Nucleation of superconductivity at a surface in a stepped magnetic field

The linearized Ginzburg–Landau operator H = −∂²/∂x² + (−i∂/∂y − A(x))² + V(x) acts in the continuum half-plane, with ∂ψ/∂x = 0 at x = 0. The field B = A′ is 2 for 0 < x < 2, 0 for 2 < x < 3 and 1 for x > 3, and A(0) = 0. V is −0.5 for 0 < x < 2, and otherwise 0. Enclose E, the bottom of the spectrum.

Bounds are rounded outwards (lower ones down, upper ones up), and the least values of G and the parabolas' minima are rounded down. Gaps come from the printed numbers.

Here A = 2x, 4 and x + 1 in turn. For ψ = e^(iky)f(x), the potential for f is (A − k)² + V, with lowest level E(k).

From above, take f = −5 + 6x − x² on 1 < x < 5, and 0 elsewhere.
x | ∫f² | ∫f′² | ∫Af² | ∫A²f²
1 to 2 | 53/15 | 28/3 | 61/5 | 4484/105
2 to 3 | 203/15 | 4/3 | 812/15 | 3248/15
3 to 5 | 256/15 | 32/3 | 1184/15 | 38656/105
The best k is ⟨A⟩ ≈ 4.25586, with energy 0.6250 + 18.3806 − 18.1123 − 0.0518 (the last from V), so E ≤ 0.842.

At k = 4.1, for any continuous F, expanding ∫(f′ + Ff)² ≥ 0 bounds E(k) by the least of G = F′ − F² + (A − 4.1)² + V.
x | F | G | least
0 to 0.25 | −7.92x | 8.39 − 16.4x − 58.7264x² | 0.619
0.25 to 0.5 | −1.45 − 2.12x | 12.0875 − 22.548x − 0.4944x² | 0.689
0.5 to 0.75 | −2.67 + 0.32x | 9.5011 − 14.6912x + 3.8976x² | 0.675
0.75 to 1 | −3.36 + 1.24x | 6.2604 − 8.0672x + 2.4624x² | 0.655
1 to 1.25 | −3.68 + 1.56x | 4.3276 − 4.9184x + 1.5664x² | 0.627
1.25 to 1.5 | −3.78 + 1.64x | 3.6616 − 4.0016x + 1.3104x² | 0.607
1.5 to 1.75 | −3.78 + 1.64x | 3.6616 − 4.0016x + 1.3104x² | 0.606
1.75 to 2 | −3.71 + 1.6x | 4.1459 − 4.528x + 1.44x² | 0.631
2 to 2.25 | −2.27 + 0.88x | −4.2629 + 3.9952x − 0.7744x² | 0.629
2.25 to 2.5 | −1.82 + 0.68x | −2.6224 + 2.4752x − 0.4624x² | 0.605
2.5 to 2.75 | −1.72 + 0.64x | −2.3084 + 2.2016x − 0.4096x² | 0.635
2.75 to 3 | −1.72 + 0.64x | −2.3084 + 2.2016x − 0.4096x² | 0.610
3 to 3.25 | −2.08 + 0.76x | 6.0436 − 3.0384x + 0.4224x² | 0.630
3.25 to 3.5 | −2.21 + 0.8x | 5.5259 − 2.664x + 0.36x² | 0.611
3.5 to 3.75 | −2.35 + 0.84x | 4.9275 − 2.252x + 0.2944x² | 0.622
3.75 to 4 | −2.35 + 0.84x | 4.9275 − 2.252x + 0.2944x² | 0.620
above 4 | −2.59 + 0.9x | 3.8019 − 1.538x + 0.19x² | 0.689
The boundary term has the right sign, as F(0) = 0 ≥ 0, so E(4.1) ≥ 0.605, against an uncertified estimate of 0.668.

Outside −2.5 ≤ k ≤ 6.5, |A − k| ≥ 2.5 for 0 ≤ x ≤ 3. Any zero of A − k then has 2.5 magnetic lengths of uniform field on each side. Cut out with Neumann ends, that oscillator starts above 0.98|B|, and the potential is higher everywhere else, so E(k) ≥ 0.98. In between, E(k) − k² is a minimum of functions linear in k, so it's concave and lies above its chords. Fine step potentials bound E(k) at each node:
k | E(k) ≥ | parabola below E back to the last node (rounded) | its minimum
−2.5 | 11.053 | – | –
0.3 | 1.094 | k² − 1.3568k + 1.4110 | 1.094 at 0.3
1 | 0.683 | k² − 1.8871k + 1.5701 | 0.679 at 0.94
1.3 | 0.702 | k² − 2.2367k + 1.9197 | 0.668 at 1.12
1.9 | 0.953 | k² − 2.7817k + 2.6282 | 0.693 at 1.39
3 | 1.068 | k² − 4.7955k + 6.4544 | 0.705 at 2.40
3.7 | 0.731 | k² − 7.1814k + 13.6123 | 0.719 at 3.59
4 | 0.670 | k² − 7.9033k + 16.2833 | 0.667 at 3.95
4.12 | 0.668 | k² − 8.1367k + 17.2167 | 0.665 at 4.07
4.3 | 0.687 | k² − 8.3144k + 17.9491 | 0.666 at 4.16
4.8 | 0.831 | k² − 8.8120k + 20.0886 | 0.675 at 4.41
5.6 | 0.984 | k² − 10.2088k + 26.7930 | 0.738 at 5.10
6.5 | 0.999 | k² − 12.08333k + 37.29067 | 0.788 at 6.04
The weakest stretch, 4 to 4.12, gives E ≥ 0.665.

Finite elements at k = 4.081 give E ≤ 0.66768. Adding nodes where the bound is weakest, with each E(k) bounded to five places:
nodes | weakest k | lower | gap/max abs(B) | seconds
2 | 2.56 | −15 | 7.8 | 0.6
4 | 4.76 | −2.1 | 1.4 | 1
7 | 5.60 | 0.19 | 0.24 | 2
11 | 0.73 | 0.611 | 0.028 | 2
16 | 4.06 | 0.66744 | 1.2e-4 | 3
17 | 4.08 | 0.66756 | 6.0e-5 | 3
With 17 nodes, the parabolas stay above the unrounded upper bound outside [4.06, 4.12], so any minimizing k lies there.

At k = 4.081, ⟨x⟩ ≈ 2.75, ⟨(A − k)²⟩ ≈ 0.294 and E″ ≈ 0.87, and the regions hold 0.1679, 0.4659 and 0.3662 of the state (uncertified). The band dips at least 0.332 below the bulk Landau level 1.